A quantum dot of 22 unit cubes in three layers

Layer 1:
· · A ·
B C D E
· F G ·
· · · ·

Layer 2:
· · H ·
I J K ·
L M N ·
O P Q ·

Layer 3:
· · R ·
· S T ·
· · U ·
· · V ·

Layers are stacked along z, with x to the right and y up the page. Bound the lowest eigenvalue λ of the continuum −∇² in the union of A to V, with ψ = 0 on its surface. How is the kinetic energy shared between the directions?

Bounds, including the ranges in percent, are rounded outwards (lower ones down, upper ones up). Gaps and those ranges come from the printed bounds.

Enlarging the dot lowers λ, so the enclosing 4×4×3 box gives λ ≥ π²(1/16 + 1/16 + 1/9) ≥ 2.330. The ball of the same volume 22, with a radius just under 1.7383, lies lower too (Faber–Krahn), so λ ≥ π²/1.7383² ≥ 3.266. Along a wall-to-wall chord of length ℓ, the kinetic energy is at least π²/ℓ² per unit probability. Summed over the axis-parallel chords through a point, 1/ℓ² is 1/16 + 1/9 + 1/9 = 41/144 in D, K and N; 1/9 + 1/9 + 1/9 = 1/3 in J; 1/16 + 1/9 + 1/4 = 61/144 in C, Q and T; 1/9 + 1/9 + 1/4 = 17/36 in G, I and M; 1/4 + 1/4 + 1/4 = 3/4 in F; 1/16 + 1/9 + 1 = 169/144 in H, R and U; and no less in A, B, E, L, O, P, S and V. So λ ≥ 41π²/144 ≥ 2.810.

A plane section, which costs at least its own lowest level (certified separately), can replace two of the chords. Each cube then pays for its section and for the chord normal to it.

normal | sections and their lower bounds | a cheapest cube | λ ≥
x | ADGHKNQRTUV 1.94; CFJMPS 4.47; BILO 9.35; E 19.73 | D: 1.94 + π²/16 | 2.55
y | BCDEIJKST 2.67; FGLMNU 4.47; OPQV 9.35; AHR 10.96 | K: 2.67 + π²/16 | 3.28
z | HIJKLMNOPQ 2.17; ABCDEFG 4.14; RSTUV 8.03 | H: 2.17 + π²/9 | 3.26

The inscribed 2×2×2 box CDFGJKMN gives λ ≤ 3π²/4 ≤ 7.403. A better trial state mixes the normalized ground states of four boxes, each extended by zero: u₁ on CDFGJKMN (2×2×2, level 7.403), u₂ on ADGHKNRTU (1×3×3, level 12.07), u₃ on IJKLMNOPQ (3×3×1, level 12.07) and u₄ on CDJKST (2×1×3, level 13.44). Where they overlap, (∫uᵢuⱼ, ∫∇uᵢ·∇uⱼ) is (0.394, 1.84) for u₁u₂ and u₁u₃; (0.486, 2.94) for u₁u₄; (0.156, 0.359) for u₂u₃; (0.429, 2.01) for u₂u₄; (0.207, 0.684) for u₃u₄. These are rounded to the safe side, and ψ = 10u₁ + 2u₂ + 2u₃ + u₄ has ∫ψ² ≥ 154.032 and ∫|∇ψ|² ≤ 1069.948, so λ ≤ 6.947.

Hersch's method gives each shared face its own number p, and adds p∫ψ² over that face to the energy on one side and −p∫ψ² on the other, which changes nothing in total. Each cube then separates into intervals with these Robin coefficients at their ends (∞ at walls), and λ is at least the lowest cube's level. The table gives each interval's two coefficients and its ground state, with rounded constants and coordinates measured within the cube, and adds up the exact levels, each rounded down.

cube | x ends: ground state | y | z | level ≥
A | (∞, ∞): sin(πx) | (−2.5, ∞): sinh(2.46(1−y)) | (∞, −0.2): sin(1.43z) | 9.86 − 6.08 + 2.05 = 5.83
B | (∞, −2.1): sinh(2.03x) | (∞, ∞): sin(πy) | (∞, −1.1): sinh(0.553z) | −4.12 + 9.86 − 0.31 = 5.43
C | (2.1, −0.2): sin(0.940x + 0.42) | (0.2, ∞): sin(1.69(1−y)) | (∞, −0.3): sin(1.35z) | 0.88 + 2.85 + 1.82 = 5.55
D | (0.2, 3.7): sin(1.36(1−x) + 0.35) | (0.2, 2.5): sin(1.26(1−y) + 0.47) | (∞, −0.2): sin(1.43z) | 1.85 + 1.58 + 2.05 = 5.48
E | (−3.7, ∞): sinh(3.70(1−x)) | (∞, ∞): sin(πy) | (∞, ∞): sin(πz) | −13.66 + 9.86 + 9.86 = 6.06
F | (∞, 0.2): sin(1.69x) | (∞, −0.2): sin(1.43y) | (∞, −0.8): sin(0.759z) | 2.85 + 2.05 + 0.57 = 5.47
G | (−0.2, ∞): sin(1.43(1−x)) | (∞, −0.2): sin(1.43y) | (∞, −0.5): sin(1.17z) | 2.05 + 2.05 + 1.35 = 5.45
H | (∞, ∞): sin(πx) | (−2.3, ∞): sinh(2.25(1−y)) | (0.2, 0.9): cos(0.959z − 0.21) | 9.86 − 5.06 + 0.91 = 5.71
I | (∞, −1.7): sinh(1.55x) | (0.7, ∞): sin(1.92(1−y)) | (1.1, ∞): sin(2.06(1−z)) | −2.42 + 3.68 + 4.24 = 5.50
J | (1.7, −0.3): sin(0.774x + 0.43) | (0.4, ∞): sin(1.79(1−y)) | (0.3, 2.2): sin(1.28(1−z) + 0.53) | 0.59 + 3.20 + 1.62 = 5.41
K | (0.3, ∞): sin(1.74(1−x)) | (0.1, 2.3): sin(1.18(1−y) + 0.47) | (0.2, 1.2): cos(1.04z − 0.19) | 3.03 + 1.39 + 1.09 = 5.51
L | (∞, −2.1): sinh(2.03x) | (1.6, −0.7): sinh(0.412y + 0.26) | (∞, ∞): sin(πz) | −4.12 − 0.17 + 9.86 = 5.57
M | (2.1, −0.1): sin(1.02x + 0.45) | (2.2, −0.4): sin(0.753y + 0.33) | (0.8, ∞): sin(1.96(1−z)) | 1.04 + 0.56 + 3.83 = 5.43
N | (0.1, ∞): sin(1.63(1−x)) | (1.9, −0.1): sin(0.990y + 0.48) | (0.5, 2): cos(1.34z − 0.36) | 2.66 + 0.97 + 1.79 = 5.42
O | (∞, −1.6): sinh(1.43x) | (∞, −1.6): sinh(1.43y) | (∞, ∞): sin(πz) | −2.04 − 2.04 + 9.86 = 5.78
P | (1.6, −0.5): sin(0.468x + 0.28) | (∞, −2.2): sinh(2.14y) | (∞, ∞): sin(πz) | 0.21 − 4.58 + 9.86 = 5.49
Q | (0.5, ∞): sin(1.84(1−x)) | (∞, −1.9): sinh(1.80y) | (∞, 2.2): sin(2.33z) | 3.37 − 3.24 + 5.41 = 5.54
R | (∞, ∞): sin(πx) | (−2.2, ∞): sinh(2.14(1−y)) | (−0.9, ∞): sin(0.542(1−z)) | 9.86 − 4.58 + 0.29 = 5.57
S | (∞, −0.9): sin(0.542x) | (∞, ∞): sin(πy) | (−2.2, ∞): sinh(2.14(1−z)) | 0.29 + 9.86 − 4.58 = 5.57
T | (0.9, ∞): sin(1.99(1−x)) | (0.8, 2.2): cos(1.48y − 0.50) | (−1.2, ∞): sinh(0.790(1−z)) | 3.97 + 2.17 − 0.63 = 5.51
U | (∞, ∞): sin(πx) | (0.8, −0.8): exp(0.8y) | (−2, ∞): sinh(1.92(1−z)) | 9.86 − 0.64 − 3.67 = 5.55
V | (∞, ∞): sin(πx) | (∞, −0.8): sin(0.759y) | (−2.2, ∞): sinh(2.14(1−z)) | 9.86 + 0.57 − 4.58 = 5.85

Hence λ ≥ 5.41, set by J, which beats the planes' 3.28. Subdividing tightens this. Each row below uses the optimal p on its grid for the lower bound, and Rayleigh–Ritz with piecewise triquadratic functions for the upper one. Graded parts grow as 1:3:5 from both ends.

parts per side | numbers p | functions | lower | upper | gap/upper | time
1 | 35 | 73 | 5.49 | 6.19 | 11% | 20 ms
2 equal | 404 | 955 | 5.65 | 6.07 | 6.9% | 70 ms
4 equal | 3728 | 9367 | 5.81 | 6.02 | 3.5% | 1.6 s
4 graded | 3728 | 9367 | 5.87 | 6.01 | 2.3% | 1.6 s
6 graded | 13140 | 33683 | 5.928 | 5.997 | 1.2% | 15 s

Let T be the ground state's kinetic energy along one axis. Multiplying that term by t is the same as dividing lengths along the axis by √t, and the new level is at most 5.997 + (t − 1)T.

axis | t | lower | upper | hence
x | 0.64 | 5.05 | 5.18 | T ≤ 2.64
x | 1.44 | 6.68 | 6.84 | T ≥ 1.55
y | 0.64 | 5.13 | 5.25 | T ≤ 2.41
y | 1.44 | 6.63 | 6.79 | T ≥ 1.43
z | 0.64 | 5.08 | 5.20 | T ≤ 2.55
z | 1.44 | 6.68 | 6.84 | T ≥ 1.55

With 5.928 ≤ λ ≤ 5.997, T is 25% to 45% of λ along x (the best trial state has 34.2%), 23% to 41% of λ along y (the best trial state has 32.0%) and 25% to 44% of λ along z (the best trial state has 33.8%).